A sum of squares for a periodic Anderson model on an infinite chain of period two

The operator cᵢσ removes an electron of spin σ, with nᵢσ = c†ᵢσcᵢσ and nᵢ = nᵢ↑ + nᵢ↓. Summing over both spins, over sites 1 and 2 and over the bonds 1–2, 2–3, h = −Σ t(c†ᵢσcⱼσ + h.c.) + Σ U nᵢ↑nᵢ↓ + Σ ε nᵢ. The number of particles is free. H is the sum of h over all shifts of the site numbers by multiples of 2. Enclose the ground-state energy per cell, e₀, for
  (a) t = 2 on 1–2 and 1 elsewhere; U = 2 on site 1 and 0 elsewhere; ε = −3 on site 1 and 0 elsewhere
  (b) t = 3 on 1–2 and 1 elsewhere; U = 2 on site 1 and 0 elsewhere; ε = −2 on site 1 and 0 elsewhere

Bounds are rounded outwards (lower ones down, upper ones up). Percentages come from the rounded numbers as printed.

(a) The aim is to write the energy as a constant plus squares A†A, whose means cannot be negative. H is unchanged by complex conjugation, ↑ ↔ ↓ and shifts. Average the ground state over the group that these generate, and write ≃ between operators that then have equal means. Then h ≃ −6n₁↑ − 8c†₁↑c₂↑ − 4c†₂↑c₃↑ + 2n₁↑n₁↓. Take
  A₁ = 4c₂↑ − 6c₃↑ + 7c₄↑ − 2n₃↓c₃↑
    A₁†A₁ = 16n₂↑ + 36n₃↑ + 49n₄↑ + 28n₃↑n₃↓ − (24c†₂↑c₃↑ − 28c†₂↑c₄↑ + 42c†₃↑c₄↑ + 8n₃↓c†₂↑c₃↑ + 14n₃↓c†₃↑c₄↑ + h.c.) ≃ 36n₁↑ + 65n₂↑ − 84c†₁↑c₂↑ − 48c†₂↑c₃↑ + 56c†₂↑c₄↑ + 28n₁↑n₁↓ − 28n₁↑c†₁↓c₂↓ − 16n₃↑c†₂↓c₃↓
  A₂ = 2c†₂↑ + 8c†₃↑ + 4c†₄↑ − n₃↓c†₃↑
    A₂†A₂ = 84 − 4n₂↑ − 64n₃↑ − 15n₃↓ − 16n₄↑ + 15n₃↑n₃↓ − (16c†₂↑c₃↑ + 8c†₂↑c₄↑ + 32c†₃↑c₄↑ − 2n₃↓c†₂↑c₃↑ − 4n₃↓c†₃↑c₄↑ + h.c.) ≃ 84 − 79n₁↑ − 20n₂↑ − 64c†₁↑c₂↑ − 32c†₂↑c₃↑ − 16c†₂↑c₄↑ + 15n₁↑n₁↓ + 8n₁↑c†₁↓c₂↓ + 4n₃↑c†₂↓c₃↓
Let W = 2A₁†A₁ + 7A₂†A₂, and compare it with the energy term by term:
operator | coefficient in W | in 80h
c†₁↑c₂↑ | 2·(−84) + 7·(−64) = −616 | −640
c†₂↑c₃↑ | 2·(−48) + 7·(−32) = −320 | −320
n₁↑n₁↓ | 2·28 + 7·15 = 161 | 160
n₁↑ | 2·36 + 7·(−79) = −481 | −480
n₂↑ | 2·65 + 7·(−20) = −10 | 0
c†₂↑c₄↑ | 2·56 + 7·(−16) = 0 | 0
n₃↑c†₂↓c₃↓ | 2·(−16) + 7·4 = −4 | 0
n₁↑c†₁↓c₂↓ | 2·(−28) + 7·8 = 0 | 0
1 | 7·84 = 588 | 0
So 80h ≃ W − 588 + n₁↑ + 10n₂↑ − 24c†₁↑c₂↑ − n₁↑n₁↓ + 4n₃↑c†₂↓c₃↓. As ⟨W⟩ ≥ 0 and products of n's have means in [0, 1] and the other terms in [−½, ½], e₀ ≥ (−588 − 12 − 1 − 2)/80 = −7.5375.

For an upper bound, take the state (unnormalized; a ket lists its sites' occupations 0, ↑, ↓ or 2, and its own creation operators stand in the order of those sites, ↑ before ↓), repeated every two sites:
  7|20⟩ + 5|↑↓⟩ − 5|↓↑⟩ + 3|02⟩ on sites 1 and 2, with ⟨c†₁↑c₂↑⟩ = ⟨c†₁↓c₂↓⟩ = 25/54, ⟨n₁↑n₁↓⟩ = 49/108, ⟨n₁↑⟩ = ⟨n₁↓⟩ = 37/54
The blocks are created one after another. Between two of them, hopping has mean 0, and densities are independent. This gives −8·(25/54) = −100/27 from the hopping, 2·(49/108) = 49/54 from the interaction and −6·(37/54) = −37/9 from the site terms. So ⟨h⟩ = −373/54 ≤ −6.9074.

Hence −7.5375 ≤ e₀ ≤ −6.9074, a gap of 17% of the energy that the trial state gains by hopping (3.704). A ring of 6 sites gives −7.213 (uncertified).

(b) Average as before. Then h ≃ −4n₁↑ − 12c†₁↑c₂↑ − 4c†₂↑c₃↑ + 2n₁↑n₁↓. Take
  A₁ = 6c₁↑ − 9c₂↑ + 4c₃↑ − 2c₄↑
    A₁†A₁ = 36n₁↑ + 81n₂↑ + 16n₃↑ + 4n₄↑ − (54c†₁↑c₂↑ − 24c†₁↑c₃↑ + 12c†₁↑c₄↑ + 36c†₂↑c₃↑ − 18c†₂↑c₄↑ + 8c†₃↑c₄↑ + h.c.) ≃ 52n₁↑ + 85n₂↑ − 124c†₁↑c₂↑ + 48c†₁↑c₃↑ − 24c†₁↑c₄↑ − 72c†₂↑c₃↑ + 36c†₂↑c₄↑
  A₂ = c†₂↑ + 8c†₃↑ + 6c†₄↑ + c†₅↑ − n₃↓c†₃↑
    A₂†A₂ = 102 − n₂↑ − 64n₃↑ − 15n₃↓ − 36n₄↑ − n₅↑ + 15n₃↑n₃↓ − (8c†₂↑c₃↑ + 6c†₂↑c₄↑ + c†₂↑c₅↑ + 48c†₃↑c₄↑ + 8c†₃↑c₅↑ + 6c†₄↑c₅↑ − n₃↓c†₂↑c₃↑ − 6n₃↓c†₃↑c₄↑ − n₃↓c†₃↑c₅↑ + h.c.) ≃ 102 − 80n₁↑ − 37n₂↑ − 96c†₁↑c₂↑ − 16c†₁↑c₃↑ − 28c†₂↑c₃↑ − 12c†₂↑c₄↑ − 2c†₂↑c₅↑ + 15n₁↑n₁↓ + 12n₁↑c†₁↓c₂↓ + 2n₁↑c†₁↓c₃↓ + 2n₃↑c†₂↓c₃↓
  A₃ = 2n₁↓ − 2c†₁↓c₂↓ + n₁↑n₁↓
    A₃†A₃ = 4n₁↓ + 4n₂↓ + 5n₁↑n₁↓ − 4n₁↓n₂↓ − (4c†₁↓c₂↓ + 2n₁↑c†₁↓c₂↓ + h.c.) ≃ 4n₁↑ + 4n₂↑ − 8c†₁↑c₂↑ + 5n₁↑n₁↓ − 4n₁↑n₂↑ − 4n₁↑c†₁↓c₂↓
Let W = A₁†A₁ + 3A₂†A₂ + 7A₃†A₃:
operator | in W | in 40h
c†₁↑c₂↑ | −124 + 3·(−96) + 7·(−8) = −468 | −480
c†₂↑c₃↑ | −72 + 3·(−28) = −156 | −160
n₁↑n₁↓ | 3·15 + 7·5 = 80 | 80
n₁↑ | 52 + 3·(−80) + 7·4 = −160 | −160
c†₁↑c₃↑ | 48 + 3·(−16) = 0 | 0
c†₁↑c₄↑ | −24 | 0
n₂↑ | 85 + 3·(−37) + 7·4 = 2 | 0
c†₂↑c₄↑ | 36 + 3·(−12) = 0 | 0
c†₂↑c₅↑ | 3·(−2) = −6 | 0
n₃↑c†₂↓c₃↓ | 3·2 = 6 | 0
n₁↑c†₁↓c₂↓ | 3·12 + 7·(−4) = 8 | 0
n₁↑c†₁↓c₃↓ | 3·2 = 6 | 0
n₁↑n₂↑ | 7·(−4) = −28 | 0
1 | 3·102 = 306 | 0
So 40h ≃ W − 306 − 2n₂↑ − 12c†₁↑c₂↑ + 24c†₁↑c₄↑ − 4c†₂↑c₃↑ + 6c†₂↑c₅↑ + 28n₁↑n₂↑ − 8n₁↑c†₁↓c₂↓ − 6n₁↑c†₁↓c₃↓ − 6n₃↑c†₂↓c₃↓. Thus e₀ ≥ (−306 − 2 − 6 − 12 − 2 − 3 − 4 − 3 − 3)/40 = −8.525.

For an upper bound, take the state, repeated every two sites:
  4|20⟩ + 4|↑↓⟩ − 4|↓↑⟩ + 3|02⟩ on sites 1 and 2, with ⟨c†₁↑c₂↑⟩ = ⟨c†₁↓c₂↓⟩ = 28/57, ⟨n₁↑n₁↓⟩ = 16/57, ⟨n₁↑⟩ = ⟨n₁↓⟩ = 32/57
This gives −12·(28/57) = −112/19 from the hopping, 2·(16/57) = 32/57 from the interaction and −4·(32/57) = −128/57 from the site terms. So ⟨h⟩ = −144/19 ≤ −7.5789.

Hence −8.525 ≤ e₀ ≤ −7.5789, a gap of 16% of the energy that the trial state gains by hopping (5.895). A ring of 6 sites gives −7.785.